Is there a complete gap above band 6 of a square lattice with plane group p4gm?

An atom in the infinite continuum has H = −∇² + V with

V = 6 cos x cos y − 2 (sin 3x sin 2y − sin 2x sin 3y).

Lengths are in units of a/2π and energies of (2πħ/a)²/2m, for a square of side a. Reciprocal vectors G = (h, j) have integer entries, and |G|² = h² + j². Bound Δ = min E₇(k) − max E₆(k), over the whole Brillouin zone of the primitive cell.

Bounds are rounded outwards (lower ones down, upper ones up), and squared distances are rounded up. Percentages and bounds on Δ come from the printed numbers, unless marked “before rounding” or “by slope”.

Term by term V ≥ −(6×1 + 2×2) = −10, and subdividing the cell proves V ≥ v = −7.98. Treated as separate oscillators (uncertified), the wells give no gap above band 6, to the digits shown.

well at (in units of π) | per primitive cell | V | curvatures κ | quanta √(2κ) | lowest level
(0.84, 0.16) | 4 | −7.98 | 24.1, 28.7 | 6.94, 7.58 | −0.72
(0.27, 0.53) | 8 | −2.07 | 3.25, 19.2 | 2.55, 6.20 | 2.31

Symmetry and time reversal leave 1/8 of the zone, a triangle with corners Γ = (0, 0), X = (1/2, 0) and M = (1/2, 1/2), where |k|² ≤ 1/2. Plane waves up to a cutoff give upper bounds. On the rest H(k) ≥ d(G) = (|G| − |k|max)² − 7.98. If every d exceeds 1.8, subtracting Σ V|G⟩⟨G|V/(d − 1.8) over them (Schur) gives a lower matrix, whose levels below 1.8 are lower bounds at every k. Where a coarse search puts the edges, the two matrices give:

G² up to | waves | least d | E₆ at Γ | E₇ at Γ
2 | 9 | (√4 − 0.707)² − 7.98 ≈ −6.3 | ≤ 2.001, no lower bound | ≤ 2.001, no lower bound
5 | 21 | (√8 − 0.707)² − 7.98 ≈ −3.5 | ≤ 0.695, no lower bound | ≤ 1.701, no lower bound
13 | 45 | (√16 − 0.707)² − 7.98 ≈ 2.9 | [0.110, 0.602] | [0.468, 1.449]
29 | 97 | (√32 − 0.707)² − 7.98 ≈ 16.5 | [0.5124, 0.5161] | [1.4046, 1.4118]
53 | 177 | (√58 − 0.707)² − 7.98 ≈ 39.8 | [0.514125, 0.514224] | [1.407784, 1.407833]

With 177 waves, the symmetry points and corners show that Δ ≤ 1.408 − 0.514 = 0.894:

k | levels for V = 0 | lower bands, roughly | E₆ | E₇
Γ | 0, 1 (×4), 2 (×4) | −3.13, −3.08, −0.98, −0.98, 0.51 | [0.514, 0.515] | [1.407, 1.408]
X | 1/4 (×2), 5/4 (×4), 9/4 (×2) | −3.10, −3.10, −0.97, −0.97, 0.45 | [0.452, 0.453] | [1.664, 1.665]
M | 1/2 (×4), 5/2 (×8) | −3.10, −3.10, −0.98, −0.98, 0.51 | [0.513, 0.514] | [1.444, 1.445]

In between, use that H(k) − |k|² is affine in k. Cut the domain into six cells and freeze the six lowest states of each centre. Their top Ritz value is at least E₆ and convex in k, so the corners prove E₆ ≤ 0.595:

corners | top Ritz value there
Γ, (1/4, 0), (1/8, 1/8) | 0.557, 0.521, 0.529
(1/8, 1/8), (1/4, 0), (1/4, 1/4) | 0.528, 0.522, 0.538
(1/4, 0), (3/8, 1/8), (1/4, 1/4) | 0.506, 0.493, 0.557
(1/4, 0), X, (3/8, 1/8) | 0.505, 0.474, 0.491
(1/4, 1/4), X, (1/2, 1/4) | 0.595, 0.503, 0.502
(1/4, 1/4), (1/2, 1/4), M | 0.555, 0.518, 0.595

For E₇, cut the domain afresh, and in each cell add to the lower matrix a large multiple of the projector on the centre's six lowest states. That has rank six, so the least eigenvalue μ is still at most E₇. For any point c, μ − |k − c|² is concave in k, so its least value at the corners bounds the whole cell. With rounded entries this gives E₇ ≥ 1.339:

corners | μ there | c | squared distance to c | least difference
Γ, (1/4, 0), (1/8, 1/8) | 1.369, 1.484, 1.411 | Γ | 0, 0.063, 0.032 | 1.369
(1/8, 1/8), (1/4, 0), (1/4, 1/4) | 1.411, 1.484, 1.420 | (0.17, 0.17) | 0.005, 0.036, 0.013 | 1.406
(1/4, 0), (3/8, 1/8), (1/4, 1/4) | 1.501, 1.528, 1.386 | (1/4, 1/4) | 0.063, 0.032, 0 | 1.386
(1/4, 0), X, (3/8, 1/8) | 1.502, 1.647, 1.530 | (0.26, 0.01) | 0.001, 0.058, 0.027 | 1.501
(1/4, 1/4), X, (1/2, 1/4) | 1.339, 1.620, 1.520 | (1/4, 1/4) | 0, 0.125, 0.063 | 1.339
(1/4, 1/4), (1/2, 1/4), M | 1.420, 1.501, 1.350 | (0.44, 0.44) | 0.073, 0.040, 0.008 | 1.342

Conversely, E₆ ≥ 0.514125 at Γ and E₇ ≤ 1.407833 there too, so Δ ≤ 0.893708. The slack is the distance to that, as a share of its size. Now bisect the worst cell repeatedly, each half keeping its parent's bound if that is better. Here the corner values and distances aren't rounded. For comparison, the last column uses only that √(E + 7.98) has slope at most 1 in k, with at least as many cells.

cells | max E₆ ≤ | min E₇ ≥ | Δ ≥ | slack | time | Δ ≥, by slope
1 + 1 | 0.741 | 1.059 | 0.318 | 64% | 31 ms | −3.477
6 + 6 | 0.595 | 1.339 | 0.744 | 17% | 0.2 s | −1.181
24 + 24 | 0.526 | 1.407 | 0.881 | 1.4% | 0.9 s | −0.150
100 + 24 | 0.51487 | 1.40775 | 0.89288 | 0.093% | 1.6 s | 0.442
400 + 24 | 0.51423 | 1.40775 | 0.89352 | 0.021% | 4.6 s | 0.696

So 0.89352 ≤ Δ ≤ 0.893708, and the gap is complete. Before rounding, the cutoff's uncertainty in the two levels behind the upper bound makes up 82% of this interval. The cells that could still hold the edges are too spread out to locate them.

The same proof at other depths gives:

V scaled by | max E₆ | min E₇ | Δ
0.25 | [2.040, 2.043] | [1.706, 1.707] | [−0.337, −0.333]
0.5 | [1.459, 1.460] | [1.826, 1.827] | [0.366, 0.368]
0.75 | [0.932, 0.933] | [1.639, 1.640] | [0.706, 0.708]
1 | [0.514125, 0.51423] | [1.40775, 1.407833] | [0.89352, 0.893708]

The gap opens between 0.25 and 0.5 times this depth.